Critical couplings of two, three and many bosons with the attraction (1/r)e^(−r) + r²e^(−2r)

In the 3D continuum (ħ = 1), N bosons have H = Σ pᵢ²/2 − gΣ v(rᵢⱼ), with v = (1/r)e^(−r) + r²e^(−2r). Let g(N) be the infimum of the g at which H takes negative values. Bound g(3), and compare with g(2).

Final and intermediate bounds are rounded outwards (lower ones down, upper ones up), with the terms of ⟨v⟩ rounded down and the closing ranges of g inwards. Gaps come from the printed bounds.

1. Reduction to a pair. Since Σ pᵢ² ≥ Σ (pᵢ − pⱼ)²/N, H is at least 2/N of a sum of two-body Hamiltonians with coupling Ng/2. So g(N) ≥ 2g(2)/N. As v ≥ 0, by Birman and Schwinger 1/g(2) is the largest eigenvalue of the s-wave kernel K = √v(r)·min(r, r′)·√v(r′) on r > 0. No eigenvalue is negative, so the largest lies between tr K²/tr K and √(tr K²) ≤ tr K.

2. The trace. tr K = ∫rv dr = 1 + 3/8 = 11/8, so g(2) ≥ 0.7272 and g(3) ≥ 2·0.7272/3 ≥ 0.484.

3. The trace of the square. tr K² = 2∫vI dr, where I = ∫₀ʳ s²v ds = 7/4 − (1 + r)e^(−r) − (3/4 + 3r/2 + 3r²/2 + r³ + r⁴/2)e^(−2r). The 1/r terms give ∫Σ c·e^(−ar)dr/r = −Σ c ln a, as Σc = 0. Collecting equal exponents, tr K² = 2(−1/16 − 25/27 − 297/2048 + ln(2) + (3/4)·ln(3)) ≈ 0.76732. So 1.141 ≤ 1/√(tr K²) ≤ g(2) ≤ tr K/tr K² ≤ 1.792, and g(3) ≥ 2·1.141/3 = 1141/1500 ≥ 0.760.

4. Three bosons. In exp(−0.3(r₁₂ + r₁₃ + r₂₃)), integrating out the third particle gives r₁₂ the density (216r²/875 + 648r³/4375 + 648r⁴/21875)e^(−1.2r), so ⟨v⟩ ≥ 0.05100 + 0.02782 + 0.00758 + 0.01765 + 0.01655 + 0.00620 = 0.1268. By parts, the kinetic energy for each pair is 0.3⟨1/r⟩ = 9/70, and ⟨H⟩ < 0 once g⟨v⟩ exceeds it. So g(3) ≤ (9/70)/0.1268 = 2250/2219 ≤ 1.014.

5. Many bosons. With all in e^(−2r/3), r₁₂ has the density (4r²/27 + 16r³/81 + 64r⁴/729)e^(−4r/3), so ⟨v⟩ ≥ 0.02721 + 0.03109 + 0.01777 + 0.00864 + 0.01728 + 0.01382 = 0.11581. The relative kinetic energy is (2/9)(N − 1), against gN(N − 1)⟨v⟩/2. So N·g(N) ≤ (4/9)/0.11581 ≤ 3.838, while step 1 gives N·g(N) ≥ 2.282.

Result: 0.760 ≤ g(3) ≤ 1.014. Relative to the lower bound on g(2), 1.141, the gaps are 46.5% (trace) and 22.3% (trace of the square). For 1.014 < g < 1.141, three bind and two don't. For 0.640 < g < 0.760, six have negative energy and three don't. Numerically g(2) ≈ 1.186 (uncertified).

Second case. N bosons have H = Σ pᵢ²/2 − gΣ v(rᵢⱼ), with v = (1/r)e^(−r) + 4r²e^(−2r).

1. Reduction to a pair. As in the last case.

2. The trace. tr K = ∫rv dr = 1 + 3/2 = 5/2, so g(2) ≥ 0.4 and g(3) ≥ 2·0.4/3 = 4/15 ≥ 0.2666.

3. The trace of the square. tr K² = 2∫vI dr, where I = ∫₀ʳ s²v ds = 4 − (1 + r)e^(−r) − (3 + 6r + 6r² + 4r³ + 2r⁴)e^(−2r). Collecting equal exponents, tr K² = 2(7/2 − 100/27 − 297/128 + ln(2) + 3·ln(3)) ≈ 2.9299. So 0.5842 ≤ 1/√(tr K²) ≤ g(2) ≤ tr K/tr K² ≤ 0.8533, and g(3) ≥ 2·0.5842/3 = 2921/7500 ≥ 0.3894.

4. Three bosons. In exp(−(1/4)(r₁₂ + r₁₃ + r₂₃)), integrating out the third particle gives r₁₂ the density (r²/7 + r³/14 + r⁴/84)e^(−r), so ⟨v⟩ ≥ 0.03571 + 0.01785 + 0.00446 + 0.05643 + 0.04703 + 0.01567 = 0.17715. By parts, the kinetic energy for each pair is (1/4)⟨1/r⟩ = 5/56, and ⟨H⟩ < 0 once g⟨v⟩ exceeds it. So g(3) ≤ (5/56)/0.17715 ≤ 0.5041.

5. Many bosons. With all in e^(−0.6r), r₁₂ has the density (0.108r² + 0.1296r³ + 0.05184r⁴)e^(−1.2r), so ⟨v⟩ ≥ 0.02231 + 0.02434 + 0.01327 + 0.03089 + 0.05793 + 0.04345 = 0.19219. The relative kinetic energy is 0.18(N − 1), against gN(N − 1)⟨v⟩/2. So N·g(N) ≤ 0.36/0.19219 ≤ 1.874, while step 1 gives N·g(N) ≥ 1.1684.

Result: 0.3894 ≤ g(3) ≤ 0.5041. Relative to the lower bound on g(2), 0.5842, the gaps are 40.7% (trace) and 19.6% (trace of the square). For 0.5041 < g < 0.5842, three bind and two don't. For 0.3748 < g < 0.3894, five have negative energy and three don't. Numerically g(2) ≈ 0.5983 (uncertified).

Third case. N bosons have H = Σ pᵢ²/2 − gΣ v(rᵢⱼ), with v = (1/r)e^(−r) + 12r²e^(−2r).

1. Reduction to a pair. As in the last case.

2. The trace. tr K = ∫rv dr = 1 + 9/2 = 11/2, so g(2) ≥ 0.1818 and g(3) ≥ 2·0.1818/3 = 0.1212.

3. The trace of the square. tr K² = 2∫vI dr, where I = ∫₀ʳ s²v ds = 10 − (1 + r)e^(−r) − (9 + 18r + 18r² + 12r³ + 6r⁴)e^(−2r). Collecting equal exponents, tr K² = 2(59/2 − 100/9 − 2673/128 + ln(2) + 9·ln(3)) ≈ 16.173. So 0.2486 ≤ 1/√(tr K²) ≤ g(2) ≤ tr K/tr K² ≤ 0.3401, and g(3) ≥ 2·0.2486/3 = 1243/7500 ≥ 0.1657.

4. Three bosons. In exp(−0.2(r₁₂ + r₁₃ + r₂₃)), integrating out the third particle gives r₁₂ the density (64r²/875 + 128r³/4375 + 256r⁴/65625)e^(−0.8r), so ⟨v⟩ ≥ 0.02257 + 0.01003 + 0.00222 + 0.12239 + 0.08742 + 0.02497 = 0.2696. By parts, the kinetic energy for each pair is 0.2⟨1/r⟩ = 2/35, and ⟨H⟩ < 0 once g⟨v⟩ exceeds it. So g(3) ≤ (2/35)/0.2696 = 500/2359 ≤ 0.2120.

5. Many bosons. With all in e^(−r/2), r₁₂ has the density (r²/16 + r³/16 + r⁴/48)e^(−r), so ⟨v⟩ ≥ 0.01562 + 0.01562 + 0.00781 + 0.07407 + 0.12345 + 0.08230 = 0.31887. The relative kinetic energy is (1/8)(N − 1), against gN(N − 1)⟨v⟩/2. So N·g(N) ≤ (1/4)/0.31887 ≤ 0.7841, while step 1 gives N·g(N) ≥ 0.4972.

Result: 0.1657 ≤ g(3) ≤ 0.2120. Relative to the lower bound on g(2), 0.2486, the gaps are 36.5% (trace) and 18.6% (trace of the square). For 0.2120 < g < 0.2486, three bind and two don't. For 0.1569 < g < 0.1657, five have negative energy and three don't. Numerically g(2) ≈ 0.2525 (uncertified).